Euler–Rayleigh sums for a confined well in two dimensions

(a) A particle in two dimensions is kept in r < 1, with ∂ψ/∂n = −4ψ at r = 1. It has H = p² − λv, with ħ = 1 and v = 4 − r. Enclose the coupling λ₁ above which it has a negative level with angular momentum ℓ = 3. Also bound the next such coupling λ₂ with the same symmetry.
(b) As in (a), with v = 4 − r².

Bounds are rounded outwards (lower ones down, upper ones up). Gaps and percentages come from the rounded numbers as printed.

(a) Writing ψ = r³e^(3iθ)f(r) makes f a radial function in 8 dimensions, with ∇²f = f″ + 7f′/r and weight r⁷. The wall sets f′(1) = −7f(1). The regular solution of −∇²f = λvf is Σ(−λ)ᵏfₖ, with f₀ = 1, and each rⁿ in vfₖ puts rⁿ⁺²/((n + 2)(n + 8)) into fₖ₊₁. With cₖ = fₖ(1) + fₖ′(1)/7, Σ(−λ)ᵏcₖ is entire of order ½ and equals Π(1 − λ/λⱼ). Newton's identities give sₖ = Σλⱼ⁻ᵏ, and sₖ^(−1/k) < λ₁ < sₖ₋₁/sₖ.

Order 1:
  f₁ = r²/4 − r³/27
  c₁ = 9/28 − 10/189 = 29/108
  s₁ = c₁ = 29/108
so λ₁ ≥ 3.72.

Order 2:
  f₂ = r⁴/40 − 43r⁵/5940 + r⁶/1944
  c₂ = 11/280 − 43/3465 + 13/13608 = 2083/74844
  s₂ = c₁s₁ − 2c₂ = 841/11664 − 2083/37422 = 14765/898128
so λ₁ ≥ 7.79 and λ₁ ≤ 16.34.

Order 3:
  f₃ = r⁶/720 − 641r⁷/1081080 + 71r⁸/855360 − r⁹/262440
  c₃ = 13/5040 − 641/540540 + 71/399168 − 2/229635 = 3284147/2101619520
  s₃ = c₁s₂ − c₂s₁ + 3c₃ = 428185/96997824 − 60407/8083152 + 3284147/700539840 = 58363/35823060
so λ₁ ≥ 8.49 and λ₁ ≤ 10.1.

So 8.49 ≤ λ₁ ≤ 10.10, a gap of 18% of λ₁ itself. Numerically (uncertified) λ₁ ≈ 8.719. On the same scale the lower bounds 3.72, 7.79 and 8.49 miss it by 57%, 11% and 2.6%, and the upper bounds 16.34 and 10.10 by 87% and 16%.

Removing the first term from s₂, which works best, gives λ₂ ≥ (14765/898128 − 1/10.1²)^(−1/2) ≥ 12.2, against about 21.6 (uncertified).

(b) Order 1:
  f₁ = r²/4 − r⁴/40
  c₁ = 9/28 − 11/280 = 79/280
  s₁ = c₁ = 79/280
so λ₁ ≥ 3.54.

Order 2:
  f₂ = r⁴/40 − 7r⁶/1440 + r⁸/4480
  c₂ = 11/280 − 13/1440 + 3/6272 = 1735/56448
  s₂ = c₁s₁ − 2c₂ = 6241/78400 − 1735/28224 = 6397/352800
so λ₁ ≥ 7.42 and λ₁ ≤ 15.57.

Order 3:
  f₃ = r⁶/720 − r⁸/2520 + 29r¹⁰/806400 − r¹²/967680
  c₃ = 13/5040 − 1/1176 + 493/5644800 − 19/6773760 = 61423/33868800
  s₃ = c₁s₂ − c₂s₁ + 3c₃ = 505363/98784000 − 27413/3161088 + 61423/11289600 = 13297/7056000
so λ₁ ≥ 8.09 and λ₁ ≤ 9.63.

So 8.09 ≤ λ₁ ≤ 9.63, a gap of 19% of λ₁ itself. Numerically (uncertified) λ₁ ≈ 8.308. On the same scale the lower bounds 3.54, 7.42 and 8.09 miss it by 57%, 11% and 2.6%, and the upper bounds 15.57 and 9.63 by 87% and 16%.

Removing the first term from s₂, which works best, gives λ₂ ≥ (6397/352800 − 1/9.63²)^(−1/2) ≥ 11.6, against about 20.5 (uncertified).